A donor in a flat parabolic wire and a perpendicular magnetic field

The confinement has ω_x = 1, and B = 4 lies along z. In effective atomic units and without spin, H = ½(p + A)² + ½x² − 1/r, with A = (0, 4x). Enclose E, the lowest level with even parity under (x, y) → (−x, −y), in the 2D continuum.

Bounds, including intermediate ones, are rounded outwards (lower ones down, upper ones up), and each ε up to which W ≥ 0 is proved is rounded down. Gaps and percentages come from the printed numbers.

Expanded, H = H₀ − 1/r with H₀ = ½p² + 8.5x² + 4x p_y. Its normal modes have Ω⁴ − 17Ω² = 0, or Ω = 0 and 4.123. So its spectrum in the sector starts at E₀ ≈ 2.062.

By the diamagnetic inequality, 0.475(p + A)² − 1/r ≥ −2/0.95. The rest of H is at least 0.149, so E ≥ −1.957. Giving 0.027p² to the attraction puts its level n = 1/2 at −2/0.054. Then H₀ − 0.027p² has Ω⁴ − 16.082Ω² = 0, or Ω = 0 and 4.010, so it's at least 2.005. Together, E ≥ −35.033. From above, the trial function e^(−λr) with n, m = 1/2, 0 has ⟨H⟩ = 0.5λ² − 2λ + 6.375/λ², and λ = 2.7 gives E ≤ −0.880.

To prove E ≥ ε, show that H − ε has no negative eigenvalue. For a share t of the kinetic energy, write H − ε = [t(p² + λ²)/2 − 1/r] + W. The bracket is diagonal in the Sturmians, which are Coulomb functions with the common exponent λ and ⟨1/r⟩ = 1. Its entries are tλn − 1, with n = radial nodes + |m| + ½, so only the first few are negative. If W ≥ 0, then W ≥ WP(PWP)⁻¹PW for any projector P (Aronszajn), and with P on a few Sturmians that leaves a finite matrix. For one function φ, with w = ⟨s, Wφ⟩ on each Sturmian s, the determinant changes sign, so that one negative eigenvalue is lifted, if ⟨φ, Wφ⟩ + Σw²/(tλn − 1) < 0. Sturmians left out of a table have w = 0.

Take t = 0.052, λ = 20 and ε = −8.4. Then H₀ − 0.026p² has Ω⁴ − 16.116Ω² = 0, or Ω = 0 and 4.0145, so it's at least 2.0072. That is at least ε + tλ²/2 = 2, so W ≥ 0. For the single Sturmian φ with n, m = 1/2, 0,
  Wφ = [9.48/r − 191.6 + 8.5x² + 4x p_y]φ.
The table has each operator's element between s and φ at λ = 1. By scaling, w is their sum with the weights −191.6/20 = −9.58, 8.5/20³ = 0.0010625 and 4/20 = 0.2, plus 9.48 for s = φ.
s (n, m) | overlap | x² | x p_y | w | tλn − 1 | w²/(tλn − 1)
1/2, 0 | 1/2 | 3/8 | 0 | 4.690 | −0.48 | −45.83
3/2, 0 | −1/2 | −9/8 | 0 | 4.789 | 0.56 | 40.95
5/2, 0 | 0 | 9/8 | 0 | 0.001195 | 1.6 | 8.9e-7
5/2, 2 | 0 | 5√6/16 | √6/8 | 0.06205 | 1.6 | 0.0024
5/2, −2 | 0 | 5√6/16 | −√6/8 | −0.06042 | 1.6 | 0.0023
7/2, 0 | 0 | −3/8 | 0 | −3.984e-4 | 2.64 | 6.0e-8
7/2, 2 | 0 | −√30/16 | 0 | −3.637e-4 | 2.64 | 5.0e-8
7/2, −2 | 0 | −√30/16 | 0 | −3.637e-4 | 2.64 | 5.0e-8
The last column and ⟨φ, Wφ⟩ = 4.690 add up to −0.19 < 0. That lifts the bracket's only negative entry, so E ≥ −8.4.

A mixture φ = Σ c·s does better, at t = 0.05, λ = 15 and ε = −3.9. Then H₀ − 0.025p² has Ω⁴ − 16.15Ω² = 0, or Ω = 0 and 4.0187, so it's at least 2.0093. That covers ε + tλ²/2 = 1.725. With ⟨X⟩ for ⟨s, Xφ⟩ at λ = 15,
  w = ⟨s, Wφ⟩ = 14.25·n·c − 108.6⟨1⟩ + 8.5⟨x²⟩ + 4⟨x p_y⟩.
s (n, m) | c | ⟨1⟩ | ⟨x²⟩ | ⟨x p_y⟩ | w | tλn − 1 | w²/(tλn − 1)
1/2, 0 | 10 | 0.43333 | 0.0021111 | 0 | 24.208 | −0.625 | −937.64
3/2, 0 | −3 | −0.633333 | −0.00766667 | 0 | 4.5898 | 0.125 | 168.53
5/2, 0 | 0 | 0.20000 | 0.010333 | 0 | −21.632 | 0.875 | 534.79
5/2, 2 | 0 | 0 | 0.0056701 | 0.32660 | 1.3546 | 0.875 | 2.10
5/2, −2 | 0 | 0 | 0.0056701 | −0.32660 | −1.2582 | 0.875 | 1.81
7/2, 0 | 0 | 0 | −0.0061111 | 0 | −0.051944 | 1.625 | 0.00166
7/2, 2 | 0 | 0 | −0.0043615 | −0.13693 | −0.58479 | 1.625 | 0.210
7/2, −2 | 0 | 0 | −0.0043615 | 0.13693 | 0.51065 | 1.625 | 0.160
9/2, 0 | 0 | 0 | 0.0013333 | 0 | 0.011333 | 2.375 | 5.41e-5
9/2, 2 | 0 | 0 | 0.00105409 | 0 | 0.0089598 | 2.375 | 3.38e-5
9/2, −2 | 0 | 0 | 0.00105409 | 0 | 0.0089598 | 2.375 | 3.38e-5
Here Σ cw = 228.3 and the last column sums to −230.0. Their total is negative, so E ≥ −3.9.

Now P takes all Sturmians with n ≤ N. The upper bound is Rayleigh–Ritz's in the same shells, with its own λ, and both are checked in interval arithmetic.
N | functions | λ | t | lower | upper | gap/binding | seconds, given λ
1/2 | 1 | 20 | 0.052 | −8.4 | −0.88 | 2.2 | 0.03
3/2 | 2 | 15 | 0.05 | −3.9 | −0.99 | 0.84 | 0.02
5/2 | 5 | 12 | 0.055 | −2.14 | −1.323 | 0.24 | 0.02
9/2 | 13 | 12 | 0.049 | −1.52 | −1.392 | 0.037 | 0.02
13/2 | 25 | 12 | 0.0476 | −1.425 | −1.4037 | 0.0061 | 0.04
19/2 | 50 | 12 | 0.04749 | −1.4077 | −1.40581 | 5.5e-4 | 0.07
27/2 | 98 | 8 | 0.054 | −1.406079 | −1.4059996 | 2.3e-5 | 0.05
39/2 | 200 | 8 | 0.054 | −1.40600553 | −1.40600513 | 1.2e-7 | 0.1
With E₀ ≈ 2.061552813, the binding energy obeys 3.46755794 ≤ E₀ − E ≤ 3.46755835, and relative gaps use its lower end. The earlier lower bounds fall short of the best upper one by 16% (diamagnetic inequality), 970% (shared kinetic energy), 202% (one-function projection) and 72% (mixture).

Perturbation theory from −2 adds 51/32 at first order, and −2.805 (|m| = 0) and −2.249 (|m| = 2) at second order. Its total, −5.46, is below the best lower bound by 117% of the binding energy.

Keeping only the lowest angular momenta, at N = 27/2 and the same λ, with t searched afresh:
max abs(m) | its weight in ψ at N = 39/2 (uncertified) | lower | upper
0 | 0.9532 | −5.2 | −1.01
2 | 0.0439 | −1.66 | −1.371
4 | 0.0026 | −1.445 | −1.4019
6 | 2.1e-4 | −1.4121 | −1.40546
8 | 2.1e-5 | −1.4071 | −1.40592

At N = 27/2 and λ = 8, a small t leaves more Sturmians with tλn < 1, and a large t makes W ≥ 0 fail sooner:
t | 1/(tλ) | W ≥ 0 is proved up to ε = | lower
0.005 | 25.0 | 1.896 | none found
0.01 | 12.5 | 1.731 | −1.4091
0.03 | 4.17 | 1.070 | −1.40617
0.054 | 2.31 | 0.277 | −1.406079

The best Ritz function's moments (uncertified), with the first trial's in brackets, are ⟨1/r⟩ ≈ 4.74 (5.40), ⟨x²⟩ ≈ 0.104 (0.103), ⟨y²⟩ ≈ 0.111 (0.103) and ⟨L_z⟩ ≈ 0.0127 (0).

Other levels, bounded the same way:
sector | level | lower | upper | level − E ≥ | ≤
odd m | 1 | 0.8564 | 0.8565 | 2.2624 | 2.2626

The sector's lowest level of H + gx² is concave in g, and its slope is the mean ⟨x²⟩. So the chords between lower bounds at ±g and E ≤ −1.40600513 enclose that mean.
g | lower at g | lower at −g | mean ≥ | ≤
0.1 | −1.39565006 | −1.41647319 | 0.1035 | 0.1047
0.01 | −1.40496503 | −1.40704715 | 0.10401 | 0.10421
0.002 | −1.40579734 | −1.40621376 | 0.10389 | 0.10432